Testing the harmonic approximation for a linear rotor in an axial field

(a) A linear rotor has H = L² + V with V = −2 cos θ − cos³θ, in units of its rotational constant. E₀ is its lowest energy. Let C be the estimate of E₀ from the harmonic approximation at the minimum of V. Prove or refute the claim E₀ ≥ C.
(b) As in (a), with V = −2 cos θ − 6 cos³θ.
(c) As in (a), with V = −2 cos θ − 10 cos³θ.

Bounds are rounded outwards (lower ones down, upper ones up), and in the proof C is rounded towards E₀. Gaps and percentages come from the rounded numbers as printed.

(a) The ground state has no node, so work among functions of θ alone. Here ∇²ψ = ψ″ + ψ′ cot θ, with weight sin θ. With c = cos θ ∈ [−1, 1], V = −c³ − 2c.

V is least at θ = 0, where V ≈ −3 + (5/2)θ², a 2-dimensional oscillator. So C = −3 + 2√(5/2) = √10 − 3 > 0.162.

Take ψ = 1 + c, so that ψ′ = −sin θ. Averaging over the normalized measure, ⟨cⁿ⁺²⟩/⟨cⁿ⟩ = (n + 1)/(n + 3) and odd moments vanish, so ⟨c²⟩ = 1/3 and ⟨c⁴⟩ = 1/5. Then
  norm = ⟨c² + 2c + 1⟩ = 1/3 + 1 = 4/3
  kinetic = ⟨−c² + 1⟩ = −1/3 + 1 = 2/3
  potential = ⟨−c⁵ − 2c⁴ − 3c³ − 4c² − 2c⟩ = −2/5 − 4/3 = −26/15
and E₀ ≤ (2/3 − 26/15)/(4/3) = −4/5 = −0.8. That is less than C, so the claim is false.

A valid lower bound. For real W(θ), integrating ‖ψ′ + Wψ‖² by parts gives H = A†A + U, with A = d/dθ + W and U = V + div W − W², where div W = W′ + W cot θ. As A†A ≥ 0, E₀ ≥ inf U, and a number lies under U if the difference can be written with no negative term. With W = (bc² + a) sin θ, U = b²c⁶ + (2ab − b²)c⁴ + (4b − 1)c³ + (a² − 2ab)c² + (2a − 2b − 2)c − a², and inf U is largest near a = 0.940 and b = 0.0951. For W = (3c²/32 + 15/16) sin θ,
  div W = 3c³/8 + 27c/16 and W² = −9c⁶/1024 − 171c⁴/1024 − 45c²/64 + 225/256
  U = 9c⁶/1024 + 171c⁴/1024 − 5c³/8 + 45c²/64 − 5c/16 − 225/256
  U + 15/16 = (1 − c)[(c − 1/3)²[(1 − c)[(9/1024)(c + 4/3)² + 197/1024] + 23/192] + (613/27648 − 137c/9216)] ≥ 0
so E₀ ≥ −15/16 > −0.938.

So −0.938 ≤ E₀ ≤ −0.800, a gap of 6.5% of the zero-point energy (2.11). Numerically (uncertified) E₀ ≈ −0.8860. On the same scale the lower bound misses it by 2.5%, and the upper by 4.1%. C ≈ 0.1623 lies above the numerical E₀ by 50% of that scale.

(b) With c = cos θ ∈ [−1, 1], V = −6c³ − 2c.

V is least at θ = 0, where V ≈ −8 + 10θ², a 2-dimensional oscillator. So C = −8 + 2√10 > −1.68.

Take ψ = 1 + c, so that ψ′ = −sin θ. Averaging over the normalized measure, ⟨cⁿ⁺²⟩/⟨cⁿ⟩ = (n + 1)/(n + 3) and odd moments vanish, so ⟨c²⟩ = 1/3 and ⟨c⁴⟩ = 1/5. Then
  norm = ⟨c² + 2c + 1⟩ = 1/3 + 1 = 4/3
  kinetic = ⟨−c² + 1⟩ = −1/3 + 1 = 2/3
  potential = ⟨−6c⁵ − 12c⁴ − 8c³ − 4c² − 2c⟩ = −12/5 − 4/3 = −56/15
and E₀ ≤ (2/3 − 56/15)/(4/3) = −23/10 = −2.3. That is less than C, so the claim is false.

A valid lower bound. With W = (bc + a) sin θ, U = b²c⁴ + (2ab − 6)c³ + (a² − b² + 3b)c² + (−2ab + 2a − 2)c − a² − b, and inf U is largest near a = 1.38 and b = 0.993. For W = (c + 11/8) sin θ,
  div W = 3c² + 11c/4 − 1 and W² = −c⁴ − 11c³/4 − 57c²/64 + 11c/4 + 121/64
  U = c⁴ − 13c³/4 + 249c²/64 − 2c − 185/64
  U + 49/15 = c⁴ − 13c³/4 + 249c²/64 − 2c + 361/960 = (c² − 13c/8 + 3/5)² + (1/20)(c − 1/2)² + 17/4800 ≥ 0
so E₀ ≥ −49/15 > −3.27.

So −3.27 ≤ E₀ ≤ −2.30, a gap of 20% of the zero-point energy (4.80). Numerically (uncertified) E₀ ≈ −3.205. On the same scale the lower bound misses it by 1.4%, and the upper by 19%. C ≈ −1.675 lies above the numerical E₀ by 32% of that scale.

(c) With c = cos θ ∈ [−1, 1], V = −10c³ − 2c.

V is least at θ = 0, where V ≈ −12 + 16θ², a 2-dimensional oscillator. So C = −12 + 2·4 = −4.

Take ψ = 1 + 5c + 5c², so that ψ′ = (−10c − 5) sin θ. Averaging over the normalized measure, ⟨cⁿ⁺²⟩/⟨cⁿ⟩ = (n + 1)/(n + 3) and odd moments vanish, so ⟨c²⟩ = 1/3, ⟨c⁴⟩ = 1/5 and ⟨c⁶⟩ = 1/7. Then
  norm = ⟨25c⁴ + 50c³ + 35c² + 10c + 1⟩ = 5 + 35/3 + 1 = 53/3
  kinetic = ⟨−100c⁴ − 100c³ + 75c² + 100c + 25⟩ = −20 + 25 + 25 = 30
  potential = ⟨−250c⁷ − 500c⁶ − 400c⁵ − 200c⁴ − 80c³ − 20c² − 2c⟩ = −500/7 − 40 − 20/3 = −2480/21
and E₀ ≤ (30 − 2480/21)/(53/3) = −1850/371 < −4.98. That is less than C, so the claim is false.

A valid lower bound. With W = ac sin θ, U = a²c⁴ − 10c³ + (3a − a²)c² − 2c − a, and inf U is largest near a = 3.13. For W = 3c sin θ,
  div W = 9c² − 3 and W² = 9c² − 9c⁴
  U = 9c⁴ − 10c³ − 2c − 3
  U + 99/16 = 9c⁴ − 10c³ − 2c + 51/16 = (c − 9/10)²[9(c + 31/90)² + 557/225] + (49/150)(c − 69/70)² ≥ 0
so E₀ ≥ −99/16 > −6.19.

So −6.19 ≤ E₀ ≤ −4.98, a gap of 19% of the zero-point energy (6.43). Numerically (uncertified) E₀ ≈ −5.571. On the same scale the lower bound misses it by 9.6%, and the upper by 9.2%. C = −4 lies above the numerical E₀ by 24% of that scale.